Building the Kantorovich potential of four electrons on 10 sites of a simple cubic lattice

A finite lattice model has four electrons, at most one per site. The sites are A (1,0,0), B (2,0,0), C (1,0,1), D (0,1,1), E (2,1,1), F (0,2,1), G (2,2,1), H (1,1,2), J (2,1,2), K (1,1,3). The Coulomb pair energy 100/r is rounded to w = 100, 71, 58, 50, 45, 41, 33, 32, 30 at squared distances r² = 1, 2, 3, 4, 5, 6, 9, 10, 11. The mean occupations are ρ = A 0.2, B 0.5, C 0.5, D 0.2, E 0.6, F 0.3, G 0.5, H 0.4, J 0.3, K 0.5. A plan is a mixture of configurations (lists of occupied sites) with these means, and V is the least mean repulsion of any plan. No quantum state with these occupations has less.

The pair energies are
    B   C  D  E   F   G  H   J   K
A 100 100 58 58  41  41 45  41  32
B      71 41 71  33  45 41  45  30
C         71 71  45  45 71  58  45
D            50 100  45 71  45  45
E                45 100 71 100  45
F                    50 58  41  41
G                       58  71  41
H                          100 100
J                               71

Given any potential u on the sites, call a configuration's repulsion minus its sum of u its net energy. If c is the lowest of the 210 net energies, averaging gives V ≥ c + Σ u_i ρ_i. Start from the potential of ρ less the one unit of charge nearest the site (its own first), rounded: u = A 146, B 142, C 175, D 149, E 197, F 127, G 152, H 188, J 182, K 127. The lowest is AEFH, with c = 318 − 146 − 197 − 127 − 188 = −340, so V ≥ −340 + 643.1 = 303.1.

If every lowest configuration has at most k electrons in a set S, but ρ(S) > k, raising u on S by δ gains δ(ρ(S) − k), until a fuller configuration ties. Each step scans many sets for an S with a large gain. It lists the configurations that are lowest, then one that ties with them soonest and its present net energy.
1. S = EGHJK has ρ = 2.3 but gets 2 from AEFH. AGHJ has 3 there, at 356 − 146 − 152 − 188 − 182 = −312, so δ = 28. Now u = (146, 142, 175, 149, 225, 127, 180, 216, 210, 155), c = −396, V ≥ 311.5.
2. S = BC has ρ = 1 but gets none from AEFH, AGHJ. BEFH has 1 there, at 319 − 142 − 225 − 127 − 216 = −391, so δ = 5. Now u = (146, 147, 180, 149, 225, 127, 180, 216, 210, 155), c = −396, V ≥ 316.5.
3. S = BCDGK has ρ = 2.2 but gets at most 1 from AEFH, AGHJ, BEFH. BDEK has 3 there, at 282 − 147 − 149 − 225 − 155 = −394, so δ = 2/2 = 1. Now u = (146, 148, 181, 150, 225, 127, 181, 216, 210, 156), c = −397, V ≥ 317.7.
4. S = ABCEJ has ρ = 2.1 but gets 2 from AGHJ, BDEK, BDGJ, BEFH, CEFK, CGJK. AEJK has 3 there, at 347 − 146 − 225 − 210 − 156 = −390, so δ = 7. Now u = (153, 155, 188, 150, 232, 127, 181, 216, 217, 156), c = −411, V ≥ 318.4.
5. S = ABC has ρ = 1.2 but gets 1 from AEJK, AGHJ, BDEK, BDGJ, BEFH, CEFK, CGJK. BCGH has 2 there, at 331 − 155 − 188 − 181 − 216 = −409, so δ = 2. Now u = (155, 157, 190, 150, 232, 127, 181, 216, 217, 156), c = −413, V ≥ 318.8.
6. S = EG has ρ = 1.1 but gets 1 from AEJK, AGHJ, BCGH, BDEK, BDGJ, BEFH, CEFK, CGJK. CEGK has 2 there, at 347 − 190 − 232 − 181 − 156 = −412, so δ = 1. Now u = (155, 157, 190, 150, 233, 127, 182, 216, 217, 156), c = −414, V ≥ 318.9.

The lowest configurations can now be mixed into ρ, and such a plan attains the bound:
probability | configuration | repulsion | sum of u
0.2 | BCGH | 71 + 45 + 41 + 45 + 71 + 58 = 331 | 745
0.2 | CEFK | 71 + 45 + 45 + 45 + 45 + 41 = 292 | 706
0.1 | AEJK | 58 + 41 + 32 + 100 + 45 + 71 = 347 | 761
0.1 | AGHJ | 41 + 45 + 41 + 58 + 71 + 100 = 356 | 770
0.1 | BDEK | 41 + 71 + 30 + 50 + 45 + 45 = 282 | 696
0.1 | BDGJ | 41 + 45 + 45 + 45 + 45 + 71 = 292 | 706
0.1 | BEFH | 71 + 33 + 41 + 45 + 71 + 58 = 319 | 733
0.1 | CEGK | 71 + 45 + 45 + 100 + 45 + 41 = 347 | 761
Hence V = 0.2·331 + 0.2·292 + 0.1·347 + 0.1·356 + 0.1·282 + 0.1·292 + 0.1·319 + 0.1·347 = 318.9, which is 104.02 below the mean field, Σ_{i<j} w_ij ρ_i ρ_j = 422.92. Relative to that 104.02, the gap was 15% initially, 7.1% after step 1, 1.2% after step 3 and 0.096% after step 5.

Other starting points would have given:
trial potential | u, rounded | lowest | V ≥ | gap
zero | 0, 0, 0, 0, 0, 0, 0, 0, 0, 0 | BFGK | 240 | 76%
the Hartree potential Σ_{j≠i} w_ij ρ_j | 226, 184, 217, 215, 237, 175, 202, 248, 252, 174 | ADGJ | 252.2 | 64%
the Fermi–Amaldi potential, 3/4 of Σ_{j≠i} w_ij ρ_j | 169, 138, 162, 161, 178, 131, 152, 186, 189, 131 | ADGJ | 264.7 | 52%